A colour centre with 10 nuclei, in a field

An electron spin 1/2 has H = 80 Sᶻ + Σ A S·I (model values, MHz) with 1 × ²⁹Si (I = 1/2, A = 24), 6 × ¹³C (I = 1/2, A = 15) and 3 × ¹³C (I = 1/2, A = −12). Bound the lowest energy E at M = Sᶻ + Σ Iᶻ = −5/2, 1/2 and 7/2.

Bounds are rounded outwards (lower ones down, upper ones up), and the pieces' minima and the coefficients in Hψ/ψ are rounded down. Gains and percentages come from the printed bounds.

A star of bonds has no sign problem, so by Perron–Frobenius each group's total spin K is maximal in the lowest state, K = (1/2, 3, 3/2). Give each a piece A S·K + βSᶻ − μm, with m = Sᶻ + Kᶻ. These sum to H − μM if Σβ = 80 + 2μ, and then E ≥ μM + the sum of their minima. Their lower Breit–Rabi levels are −A/4 − μm − ½√(A²(K+½)² + 2Aβm + β²), or AK/2 ± β/2 − μm in the stretched states m = ±(K+½). With μ = 0, β = (46, 34, 0) gives E ≥ −31.943 − 43.945 − 9.000 = −84.888 at every M.

Barta's bound is E ≥ min Hψ/ψ for any ψ > 0, with the off-diagonal elements made negative. View a group as 2K qubits with n up, and take ψ = Π zⁿ. To the diagonal energy, flip-flops add −Σ|A|z(2K − n)/2 with the electron up, and −Σ|A|n/(2z) with it down.

M = −5/2. The basis state Sᶻ = −1/2, Kᶻ = (1/2, −1, −3/2) gives E ≤ −(80 + 24×1/2 − 15×1 + 12×3/2)/2 = −47.5. With μ = −7 the minima are:
  A = 24, β = 20.2, at m = 0: −6 − ½√(24² + 20.2²) ≥ −21.685
  A = 15, β = 62.5, at m = −3/2: −3.75 − 10.5 − ½√(52.5² − 2812.5 + 62.5²) ≥ −45.275
  A = −12, β = −16.7, at m = −1: 3 − 7 − ½√(24² − 400.8 + 16.7²) ≥ −14.655
So E ≥ −21.685 − 45.275 − 14.655 + 17.5 = −64.115. With z = (2, 1.1, 0.3), Hψ/ψ is at least:
  electron up, Σn = 2: −58.4 + 36n₁ + 15.75n₂ − 4.2n₃, least at (0, 0, 2): −66.8
  electron down, Σn = 3: −20.5 − 18n₁ − 14.319n₂ − 14n₃, least at (1, 2, 0): −67.138
So E ≥ −67.138 by Barta. Diagonalizing 12 states certifies [−57.4241, −57.4240], with ⟨Kᶻ⟩ ≈ (0.22, −0.89, −1.44).

M = 1/2. The basis state Sᶻ = −1/2, Kᶻ = (1/2, 2, −3/2) gives E ≤ −(80 + 24×1/2 + 15×2 + 12×3/2)/2 = −70. With μ = −4 the minima are:
  A = 24, β = 36, at m = 0: −6 − ½√(24² + 36²) ≥ −27.634
  A = 15, β = 47, at m = 3/2: −3.75 + 6 − ½√(52.5² + 2115 + 47²) ≥ −39.823
  A = −12, β = −11, at m = −2 (stretched): −9 + 5.5 − 8 ≥ −11.500
So E ≥ −27.634 − 39.823 − 11.500 − 2 = −80.957. With z = (2.3, 2.6, 1), Hψ/ψ is at least:
  electron up, Σn = 5: −142.1 + 39.6n₁ + 27n₂, least at (0, 2, 3): −88.1
  electron down, Σn = 6: −20.5 − 17.218n₁ − 10.385n₂, least at (1, 5, 0): −89.643
So E ≥ −89.643 by Barta. Diagonalizing 16 states certifies [−75.9030, −75.9029], with ⟨Kᶻ⟩ ≈ (0.43, 1.98, −1.46).

M = 7/2. The basis state Sᶻ = −1/2, Kᶻ = (1/2, 3, 1/2) gives E ≤ −(80 + 24×1/2 + 15×3 − 12×1/2)/2 = −65.5. With μ = 5.8 the minima are:
  A = 24, β = 36, at m = 0: −6 − ½√(24² + 36²) ≥ −27.634
  A = 15, β = 18, at m = 5/2: −3.75 − 14.5 − ½√(52.5² + 1350 + 18²) ≥ −51.531
  A = −12, β = 37.6, at m = 0: 3 − ½√(24² + 37.6²) ≥ −19.304
So E ≥ −27.634 − 51.531 − 19.304 + 20.3 = −78.169. With z = (4.59, 7.95, 12.2), Hψ/ψ is at least:
  electron up, Σn = 8: −611.93 + 67.08n₁ + 67.125n₂ + 67.2n₃, least at (1, 6, 1): −74.9
  electron down, Σn = 9: −20.5 − 14.615n₁ − 8.444n₂ + 5.508n₃, least at (1, 6, 2): −74.763
So E ≥ −74.9 by Barta. Diagonalizing 8 states certifies [−70.5747, −70.5746], with ⟨Kᶻ⟩ ≈ (0.49, 2.96, 0.52).

Each bound's distance from the upper end of E's enclosure, relative to that end's gain below the basis state. The last two bounds optimize a log ψ that is quadratic in the n's:
M | gain | pieces | Barta | quadratic, lower | quadratic, upper
−5/2 | 9.924 | 67% | 97.9% | −57.500 (0.77%) | −57.4227 (0.013%)
1/2 | 5.9029 | 86% | 233% | −76.07 (2.8%) | −75.8945 (0.14%)
7/2 | 5.0746 | 150% | 85% | −70.5747 (<0.01%) | −70.5746 (<0.01%)